Testing second-order perturbation theory for a hindered plane rotor

(a) A plane rotor has H = −d²/dθ² + V with V = −3 cos θ − 4 cos 2θ, on 2π-periodic functions and in units of its rotational constant. E₀ is its lowest energy among states odd in θ. Let C be the energy through second order in P = V. First order is too high and the second-order term is negative, which suggests E₀ ≥ C. Prove or refute this.
(b) As in (a), with V = −4 cos θ − 4 cos 2θ.

Bounds are rounded outwards (lower ones down, upper ones up), and in the proof C is rounded towards E₀. Gaps and percentages come from the rounded numbers as printed.

(a) Writing ψ = f(θ) sin θ turns H into −∇² + V on f, where ∇²f = f″ + 2f′ cot θ, with weight sin²θ, and V gains the constant 1. With c = cos θ ∈ [−1, 1] and the constant 1 included, V = −8c² − 3c + 5.

Without P = −8c² − 3c + 4 the state is φ = 1, at energy 1. Averaging over the normalized measure, ⟨cⁿ⁺²⟩/⟨cⁿ⟩ = (n + 1)/(n + 4) and odd moments vanish, so ⟨c²⟩ = 1/4 and ⟨c⁴⟩ = 1/8. Then the first order is ⟨−8c² − 3c + 4⟩ = −2 + 4 = 2. The correction gφ solves −∇²g = 8c² + 3c − 2, and matching powers gives g = c² + c. The second order is
  ⟨g(P − 2)⟩ = ⟨−8c⁴ − 11c³ − c² + 2c⟩ = −1 − 1/4 = −5/4
so C = 1 + 2 − 5/4 = 7/4 = 1.75.

Take f = 1 + 2c + 2c², so that f′ = (−4c − 2) sin θ. Averaging over the normalized measure, ⟨cⁿ⁺²⟩/⟨cⁿ⟩ = (n + 1)/(n + 4) and odd moments vanish, so ⟨c²⟩ = 1/4, ⟨c⁴⟩ = 1/8 and ⟨c⁶⟩ = 5/64. Then
  norm = ⟨4c⁴ + 8c³ + 8c² + 4c + 1⟩ = 1/2 + 2 + 1 = 7/2
  kinetic = ⟨−16c⁴ − 16c³ + 12c² + 16c + 4⟩ = −2 + 3 + 4 = 5
  potential = ⟨−32c⁶ − 76c⁵ − 68c⁴ − 16c³ + 20c² + 17c + 5⟩ = −5/2 − 17/2 + 5 + 5 = −1
and E₀ ≤ (5 − 1)/(7/2) = 8/7 < 1.15. That is less than C, so the claim is false.

A valid lower bound. For real W(θ), integrating ‖f′ + Wf‖² by parts gives H = A†A + U, with A = d/dθ + W and U = V + div W − W², where div W = W′ + 2W cot θ. As A†A ≥ 0, E₀ ≥ inf U, and a number lies under U if the difference can be written with no negative term. With W = (bc + a) sin θ, U = b²c⁴ + 2abc³ + (a² − b² + 4b − 8)c² + (−2ab + 3a − 3)c − a² − b + 5, and inf U is largest near a = 1.13 and b = 1.29. For W = (4c/3 + 1) sin θ,
  div W = 16c²/3 + 3c − 4/3 and W² = −16c⁴/9 − 8c³/3 + 7c²/9 + 8c/3 + 1
  U = 16c⁴/9 + 8c³/3 − 31c²/9 − 8c/3 + 8/3
  U − 1/3 = 16c⁴/9 + 8c³/3 − 31c²/9 − 8c/3 + 7/3 = (c − 3/4)²(c + 1)(16c/9 + 32/9) + (1/3)(1 − c) ≥ 0
so E₀ ≥ 1/3 > 0.33.

So 0.33 ≤ E₀ ≤ 1.15, a gap of 10% of the height above the bottom of the well (7.92). Numerically (uncertified) E₀ ≈ 0.923. On the same scale the lower bound misses it by 7.5%, and the upper by 2.9%. C = 1.75 lies above the numerical E₀ by 10% of that scale.

(b) With c = cos θ ∈ [−1, 1] and the constant 1 included, V = −8c² − 4c + 5.

Without P = −8c² − 4c + 4 the state is φ = 1, at energy 1. Averaging over the normalized measure, ⟨cⁿ⁺²⟩/⟨cⁿ⟩ = (n + 1)/(n + 4) and odd moments vanish, so ⟨c²⟩ = 1/4 and ⟨c⁴⟩ = 1/8. Then the first order is ⟨−8c² − 4c + 4⟩ = −2 + 4 = 2. The correction gφ solves −∇²g = 8c² + 4c − 2, and matching powers gives g = c² + 4c/3. The second order is
  ⟨g(P − 2)⟩ = ⟨−8c⁴ − 44c³/3 − 10c²/3 + 8c/3⟩ = −1 − 5/6 = −11/6
so C = 1 + 2 − 11/6 = 7/6 > 1.16.

Take f = 1 + 3c + 3c², so that f′ = (−6c − 3) sin θ. Averaging over the normalized measure, ⟨cⁿ⁺²⟩/⟨cⁿ⟩ = (n + 1)/(n + 4) and odd moments vanish, so ⟨c²⟩ = 1/4, ⟨c⁴⟩ = 1/8 and ⟨c⁶⟩ = 5/64. Then
  norm = ⟨9c⁴ + 18c³ + 15c² + 6c + 1⟩ = 9/8 + 15/4 + 1 = 47/8
  kinetic = ⟨−36c⁴ − 36c³ + 27c² + 36c + 9⟩ = −9/2 + 27/4 + 9 = 45/4
  potential = ⟨−72c⁶ − 180c⁵ − 147c⁴ − 18c³ + 43c² + 26c + 5⟩ = −45/8 − 147/8 + 43/4 + 5 = −33/4
and E₀ ≤ (45/4 − 33/4)/(47/8) = 24/47 < 0.52. That is less than C, so the claim is false.

A valid lower bound. With W = (bc + a) sin θ, U = b²c⁴ + 2abc³ + (a² − b² + 4b − 8)c² + (−2ab + 3a − 4)c − a² − b + 5, and inf U is largest near a = 1.44 and b = 1.06. For W = (7c/6 + 4/3) sin θ,
  div W = 14c²/3 + 4c − 7/6 and W² = −49c⁴/36 − 28c³/9 − 5c²/12 + 28c/9 + 16/9
  U = 49c⁴/36 + 28c³/9 − 35c²/12 − 28c/9 + 37/18
  U + 215/1152 = (c − 3/4)²[(c + 1)(49c/36 + 91/24) + 301/1728] + (35/432)(c − 3/8)² ≥ 0
so E₀ ≥ −215/1152 > −0.19.

So −0.19 ≤ E₀ ≤ 0.52, a gap of 8.6% of the height above the bottom of the well (8.25). Numerically (uncertified) E₀ ≈ 0.247. On the same scale the lower bound misses it by 5.3%, and the upper by 3.3%. C ≈ 1.167 lies above the numerical E₀ by 11% of that scale.